7 repelling beads joined by 8 springs

Classical beads a to g move in three dimensions. Each of the springs ab, bc, bd, cd, cg, de, ef, eg has the energy r²/2, and each of the 21 pairs of beads adds 1/r, r being their distance. Springs can cross. Enclose the lowest energy E₀.

Bounds are rounded outwards (lower ones down, upper ones up), the best c down, and energies in other dimensions up. Gaps come from the printed bounds.

For any w > 0, 1/r ≥ m(w) − wr²/2 with m = (3/2)w^(1/3), and equality at w = 1/r³. Giving each pair a weight w leaves Σ m(w) plus a quadratic form in the positions, with the matrix Ω = L − L(w), where L is the springs' graph Laplacian and L(w) that of the weights. So Ω ⪰ 0 proves E₀ ≥ Σ m(w).

Equal weights. The degrees are 1, 3, 3, 3, 3, 1, 2, and det(λ − L) = λ(λ⁶ − 16λ⁵ + 99λ⁴ − 298λ³ + 450λ² − 314λ + 77). Its lowest nonzero root, 0.524, must cover the eigenvalue 7w of L(w), so w = 0.07485 (rounded down) and E₀ ≥ 13.27.

Paths. There are 8, 8, 4, 1 pairs at graph distances D = 1, 2, 3, 4. Try w = c/D³. By Cauchy–Schwarz a pair's r² is at most D times the sum of r² along a shortest path, so it loads each spring there by c/D², shared equally among such paths. The loads, divided by c, are
de: 1 + 3/4 + (5/2)/9 + 1/16 = 2.0903
ab bd ef: 1 + 2/4 + 2/9 + 1/16 = 1.7847
cg: 1 + 2/4 + (3/2)/9 = 1.6667
bc: 1 + 2/4 + 1/9 = 1.6111
eg: 1 + 2/4 + (1/2)/9 = 1.5556
cd: 1 + 1/4 + (1/2)/9 = 1.3056
Loads up to 1 keep Ω ⪰ 0, so c ≈ 0.4784. The unrounded c gives m ≈ 1.1732, 0.5866, 0.3911, 0.2933 and E₀ ≥ 15.93. Testing Ω directly allows c = 0.5732, for 16.92.

Free weights. E is convex in the Gram matrix of the beads, so its minimum in 6 dimensions is easy to find, and its unrounded distances give the best w, here rounded down.
pairs | D | r | w | m
ab | 1 | 1.216 | 0.555 | 1.23269
bc | 1 | 1.179 | 0.61 | 1.27214
bd | 1 | 1.232 | 0.534 | 1.21695
cd | 1 | 1.034 | 0.903 | 1.44984
cg | 1 | 1.216 | 0.556 | 1.23343
de | 1 | 1.359 | 0.398 | 1.10336
ef | 1 | 1.224 | 0.545 | 1.22525
eg | 1 | 1.197 | 0.583 | 1.25309
ac | 2 | 2.325 | 0.0795 | 0.64498
ad | 2 | 2.399 | 0.0724 | 0.62518
be | 2 | 2.555 | 0.0599 | 0.58690
bg | 2 | 2.336 | 0.0784 | 0.64199
ce | 2 | 1.831 | 0.162 | 0.81770
df | 2 | 2.491 | 0.0647 | 0.60218
dg | 2 | 1.560 | 0.263 | 0.96104
fg | 2 | 2.243 | 0.0886 | 0.66871
ae | 3 | 3.750 | 0.0189 | 0.39956
ag | 3 | 3.526 | 0.0228 | 0.42534
bf | 3 | 3.720 | 0.0194 | 0.40305
cf | 3 | 3.054 | 0.0351 | 0.49113
af | 4 | 4.880 | 0.0086 | 0.30732
Ω has the diagonal 0.243, 1.143, 0.654, 0.765, 1.233, 0.239, 0.408, and exact elimination finds only the positive pivots 0.243, 0.328, 0.446, 0.1, 0.03, 0.001. So E₀ ≥ 17.5618. Weights of 14 digits (<0.01 s) give 17.568031, and with the best of 150 descents in 3D,
17.568031 ≤ E₀ ≤ 17.568032.

Relative to the upper bound, the gap is 24% with equal weights, 9.3% with paths, 3.7% with the best c and under 0.0001% with free weights. The relaxed optimum spans 2 dimensions (numerically), with Σx² = 15.9, 1.99 along its principal axes. In a ground state the form ½ Σ Ω_ij x_i·x_j of the 14-digit weights can't exceed their gap, 1×10⁻⁶. Past its lowest 3, the eigenvalues of that Ω exceed 0.30, so the squared distances from a plane sum to at most 7×10⁻⁶. In 1D the best found is 18.755.